The first gap of a non-separable three-dimensional optical lattice, without searching the zone

An atom in the infinite continuum has H = −(∂x² + 1.5∂y² + 0.75∂z²) + V, of period 2π in each coordinate, with

V = −0.6 C₁ − 0.6 C₂ − 0.8 C₃ − 0.2 C₄ + C₅ − 1.5 C₆ + 0.8 C₇
C₁ = cos x
C₂ = cos y
C₃ = cos z
C₄ = cos x cos z
C₅ = cos 2z
C₆ = cos x cos y cos z
C₇ = cos 2x cos y cos z

All quantities are dimensionless, and Eₙ(k) is the nth Bloch level. Bound Δ = min E₂(k) − max E₁(k).

Bounds are rounded outwards (lower ones down, upper ones up). Percentages and bounds on Δ come from the printed numbers.

First compare with separable potentials. For factors in [−1, 1], a product falls short of 1 by at most the sum of their shortfalls, and is at most the mean of their squares. Both bounds are exact at the origin:

−1 + cos x + cos z ≤ C₄ ≤ 1/2 + (1/4) cos 2x + (1/4) cos 2z
−2 + cos x + cos y + cos z ≤ C₆ ≤ 1/2 + (1/6) cos 2x + (1/6) cos 2y + (1/6) cos 2z
−2 + cos 2x + cos y + cos z ≤ C₇ ≤ 1/2 + (1/6) cos 4x + (1/6) cos 2y + (1/6) cos 2z
V ≥ V₋ = −2.45 − 0.6 cos x + 0.5 cos 2x + 0.2 cos y − 0.25 cos 2y + 0.7 cos 2z
V ≤ V₊ = 3.6 − 2.3 cos x + (2/15) cos 4x − 2.1 cos y + (2/15) cos 2y − 2.5 cos z + (17/15) cos 2z

Their bands are sums of one-dimensional bands, whose edges are periodic or antiperiodic levels. Leaving out the constants:

axis | V₋: band 1 starts above | V₋: band 2 starts above | V₊: band 1 ends below
x | −0.147 | 0.382 | −1.290
y | −0.021 | 0.473 | −0.904
z | −0.080 | 0.083 | −1.239

So E₁ ≤ 3.6 − 1.29 − 0.904 − 1.239 = 0.167 and, exciting along z, E₂ ≥ −2.45 − 0.147 − 0.021 + 0.083 = −2.535. These bounds overlap, so they don't decide whether there is a gap.

Next put walls at x, y, z = ±π. Every Bloch state is allowed by free (Neumann) walls, and every state within hard (Dirichlet) walls obeys any Bloch condition. So at all k, E₂ is at least the second free level N₂, and E₁ at most the first hard level D₁. The box's states separate by parity. Term by term V ≥ −(0.6×1 + 0.6×1 + 0.8×1 + 0.2×1 + 1×1 + 1.5×1 + 0.8×1) = −5.5, and subdividing the cell proves V ≥ v = −2.57.

The factor cosⁿ(x/2) vanishes on the walls, and has ⟨−∂x²⟩ = n²/(8n − 4) and ⟨cos hx⟩ = n!²/[(n − h)!(n + h)!]. The product with n = 2, 2 and 2 has kinetic energy 1/3 + 1/2 + 1/4, and ⟨C₁⟩ = 2/3, ⟨C₂⟩ = 2/3, ⟨C₃⟩ = 2/3, ⟨C₄⟩ = 4/9, ⟨C₅⟩ = 1/6, ⟨C₆⟩ = 8/27 and ⟨C₇⟩ = 2/27. So D₁ ≤ −0.557.

N₂ is the least of the second all-even free level and the other parities' lowest ones.

In large bases of sines and cosines, Ritz's method and a Schur complement, with V ≥ −2.57 on the omitted functions, give:

walls | first function | its energy | lowest level | second level
free | 1 | 0 | [−0.786, −0.785] | [0.569, 0.570]
free | sin(z/2) | 0.5875 | [−0.25523, −0.25522] | –
free | sin(y/2) | 0.675 | [0.188, 0.189] | –
free | sin(x/2) | 0.55 | [0.041, 0.042] | –
free | sin(y/2) sin(z/2) | 1.2625 | [0.528, 0.529] | –
free | sin(x/2) sin(z/2) | 1.0875 | [0.388, 0.389] | –
free | sin(x/2) sin(y/2) | 1.225 | [0.734, 0.735] | –
free | sin(x/2) sin(y/2) sin(z/2) | 1.95 | [1.172, 1.173] | –
hard | cos(x/2) cos(y/2) cos(z/2) | −0.425 | [−0.63962, −0.63961] | –

So N₂ ≥ −0.25523, from the sin(z/2) level, D₁ ≤ −0.63961, and Δ ≥ 0.38438. Conversely, E₂ ≤ −0.25522 at k = (0, 0, 1/2) and E₁ ≥ −0.63962 at (1/2, 1/2, 1/2), so Δ ≤ 0.38440. Reflected in the walls, a box's states are Bloch states, and here the walls lose nothing within the precision. Smaller bases, with at least one function for each level, fall short of that upper bound on Δ as follows.

kinetic energy up to | free functions | N₂ ≥ | D₁ ≤ | Δ ≥ | relative shortfall | time
1 | 11 | −1.65 | −0.42 | −1.23 | 420% | 42 ms
2.5 | 31 | −0.87 | −0.43 | −0.44 | 214% | 0.1 s
5 | 70 | −0.263 | −0.585 | 0.322 | 16% | 69 ms
10 | 176 | −0.2560 | −0.6386 | 0.3826 | 0.47% | 83 ms
20 | 451 | −0.25523 | −0.63960 | 0.38437 | 0.0078% | 0.2 s

Moving one pair of walls to 0 and 2π gives N₂ ≥ −0.745 and D₁ ≤ 0.266 for x; N₂ ≥ −0.685 and D₁ ≤ 0.333 for y; N₂ ≥ −0.766 and D₁ ≤ −0.039 for z. Each of these fails to separate the bands.